A particle in a polyiamond of 42 triangles

·· ·· ·· ·· ▲A ▼B ▲C ·· ▲D ·· ·· ··
·· ▲E ▼F ▲G ▼H ▲I ▼J ▲K ▼L ▲M ▼N ▲O
▲P ▼Q ▲R ▼S ▲T ▼U ▲V ▼W ▲X ▼Y ▲Z ··
▼a ▲b ▼c ▲d ▼e ▲f ▼g ▲h ▼i ▲j ·· ··
·· ·· ·· ▼k ▲l ▼m ▲n ▼o ·· ▼p ·· ··

These equilateral triangles of side 1 are joined along their common edges. Bound the lowest eigenvalue λ₁ of the continuum −∇² with hard walls. Then enclose the next levels.

Bounds are rounded outwards (lower ones down, upper ones up), and the tabulated levels μ are rounded down. Gaps and ratios come from the printed bounds.

The area is 21√3/2, so Faber–Krahn gives λ₁ ≥ 0.9990. Along the three lattice directions, chord lengths ℓ are at most (6, 5, 5) in K and W; (6, 5, 4) in J, V and X; (5, 5, 4) in f, g and i. Each chord costs at least π²/ℓ², |∇ψ|² is 2/3 of the three squared derivatives' sum, and no triangle, listed or not, has a smaller Σ1/ℓ² than the first, so λ₁ ≥ (2π²/3)(1/36 + 1/25 + 1/25) ≥ 0.7091.

Crouzeix–Raviart functions are linear on each triangle and match only at edge midpoints. Their lowest level μ obeys μu = 16u − 4s, where s sums u over the other edges of an edge's two triangles. By Collatz–Wielandt, the largest s/u for any positive u on the 52 inner edges bounds μ from below:

edge | u | s | s/u ≤
AB | 14 | 35 + 14 = 49 | 3.500
AH | 35 | 14 + 52 + 63 = 129 | 3.686
BC | 14 | 14 + 37 = 51 | 3.643
CJ | 37 | 14 + 65 + 59 = 138 | 3.730
DL | 22 | 49 + 33 = 82 | 3.728
EF | 15 | 20 + 34 = 54 | 3.600
EQ | 20 | 15 + 18 + 39 = 72 | 3.600
FG | 34 | 15 + 52 + 60 = 127 | 3.736
GH | 52 | 35 + 34 + 60 + 63 = 192 | 3.693
GS | 60 | 34 + 52 + 60 + 77 = 223 | 3.717
HI | 63 | 35 + 52 + 65 + 82 = 234 | 3.715
IJ | 65 | 37 + 63 + 82 + 59 = 241 | 3.708
IU | 82 | 63 + 65 + 88 + 90 = 306 | 3.732
JK | 59 | 37 + 65 + 49 + 69 = 220 | 3.729
KL | 49 | 22 + 59 + 69 + 33 = 183 | 3.735
KW | 69 | 59 + 49 + 83 + 67 = 258 | 3.740
LM | 33 | 22 + 49 + 19 + 32 = 122 | 3.697
MN | 19 | 33 + 32 + 6 = 71 | 3.737
MY | 32 | 33 + 19 + 46 + 21 = 119 | 3.719
NO | 6 | 19 | 3.167
PQ | 18 | 20 + 8 + 39 = 67 | 3.723
Pa | 8 | 18 + 10 = 28 | 3.500
QR | 39 | 20 + 18 + 60 + 46 = 144 | 3.693
RS | 60 | 60 + 39 + 46 + 77 = 222 | 3.700
Rc | 46 | 39 + 60 + 27 + 45 = 171 | 3.718
ST | 77 | 60 + 60 + 88 + 80 = 288 | 3.741
TU | 88 | 82 + 77 + 80 + 90 = 329 | 3.739
Te | 80 | 77 + 88 + 62 + 72 = 299 | 3.738
UV | 90 | 82 + 88 + 83 + 83 = 336 | 3.734
VW | 83 | 69 + 90 + 83 + 67 = 309 | 3.723
Vg | 83 | 90 + 83 + 73 + 64 = 310 | 3.735
WX | 67 | 69 + 83 + 46 + 51 = 249 | 3.717
XY | 46 | 32 + 67 + 51 + 21 = 171 | 3.718
Xi | 51 | 67 + 46 + 48 + 29 = 190 | 3.726
YZ | 21 | 32 + 46 = 78 | 3.715
ab | 10 | 8 + 27 = 35 | 3.500
bc | 27 | 46 + 10 + 45 = 101 | 3.741
cd | 45 | 46 + 27 + 62 + 33 = 168 | 3.734
de | 62 | 80 + 45 + 33 + 72 = 230 | 3.710
dk | 33 | 45 + 62 + 16 = 123 | 3.728
ef | 72 | 80 + 62 + 73 + 53 = 268 | 3.723
fg | 73 | 83 + 72 + 53 + 64 = 272 | 3.727
fm | 53 | 72 + 73 + 26 + 26 = 197 | 3.717
gh | 64 | 83 + 73 + 48 + 35 = 239 | 3.735
hi | 48 | 51 + 64 + 35 + 29 = 179 | 3.730
ho | 35 | 64 + 48 + 17 = 129 | 3.686
ij | 29 | 51 + 48 + 8 = 107 | 3.690
jp | 8 | 29 | 3.625
kl | 16 | 33 + 26 = 59 | 3.688
lm | 26 | 53 + 16 + 26 = 95 | 3.654
mn | 26 | 53 + 26 + 17 = 96 | 3.693
no | 17 | 35 + 26 = 61 | 3.589

So μ ≥ 16 − 4×101/27 = 28/27, from bc. Liu's bound 1/λ₁ ≤ 1/μ + (0.1893h)² allows for what such functions miss on triangles of side h. With h = 1 it gives λ₁ ≥ 0.9998. From above, take a continuous piecewise linear ψ with these values on the lattice with h = 1/2, where dots lie on the wall:

                     ·   ·   ·       ·
                   ·   3   3   ·   ·   ·
         ·   ·   ·   6   8   6   ·   2   ·   ·   ·
       ·   4   7  10  13  13  10   7   4   1   0   ·
     ·   5   9  13  17  18  16  12   8   4   ·   ·   ·
   ·   4   9  13  18  20  20  17  12   6   2   ·
 ·   2   6  10  15  19  20  18  14   8   ·   ·   ·
   ·   2   5   9  14  17  16  13   8   3   ·
     ·   ·   ·   7  11  12  11   7   ·   1   ·
               ·   4   6   6   4   ·   ·   ·
                 ·   ·   ·   ·   ·       ·

With Σψ² = 7450 and Σψψ′ = 20543 over neighbouring pairs, λ₁ ≤ 32(22350 − 20543)/(22350 + 20543) ≤ 1.349. On finer meshes, the same two methods give:

h | edges | μ | lower | upper | gap/upper | time
1/2 | 230 | 1.202 | 1.189 | 1.339 | 11% | 10 ms
1/4 | 964 | 1.238 | 1.234 | 1.290 | 4.3% | 30 ms
1/8 | 3944 | 1.252 | 1.251 | 1.273 | 1.7% | 90 ms
1/16 | 15952 | 1.2580217 | 1.2578 | 1.2660 | 0.65% | 1.9 s (also bounding λ₂ to λ₉)

The finest mesh also proves λ₂ ≥ ρ = 2.75. For a normalized trial state u of energy Λ < ρ and a field σ with div σ = −Λu, let η² = ∫|σ − ∇u|². Lehmann–Goerisch gives 1/λ₁ ≤ 1/Λ + ρη²/(Λ²(ρ − Λ)).

degree | triangles | η² | lower | upper Λ | gap/upper | time
2 | 168 | 0.015 | 1.245 | 1.273 | 2.2% | 20 ms
4 | 168 | 0.0038 | 1.2572 | 1.26425 | 0.56% | 40 ms
2 | 332, graded | 0.00204 | 1.2599 | 1.2637 | 0.30% | 30 ms
4 | 496, graded | 1.8×10⁻⁵ | 1.261863 | 1.261897 | 0.0027% | 0.1 s

With λ₆ ≥ 6.66 and five trial states of degree 4, the matrix form of the same bound gives:

level | Liu, h = 1/16 | lower | upper | upper over λ₁'s
2 | 2.754 | 2.76541 | 2.76559 | 2.19
3 | 3.461 | 3.46956 | 3.46969 | 2.75
4 | 4.501 | 4.51727 | 4.51767 | 3.58
5 | 5.851 | 5.8757 | 5.8774 | 4.66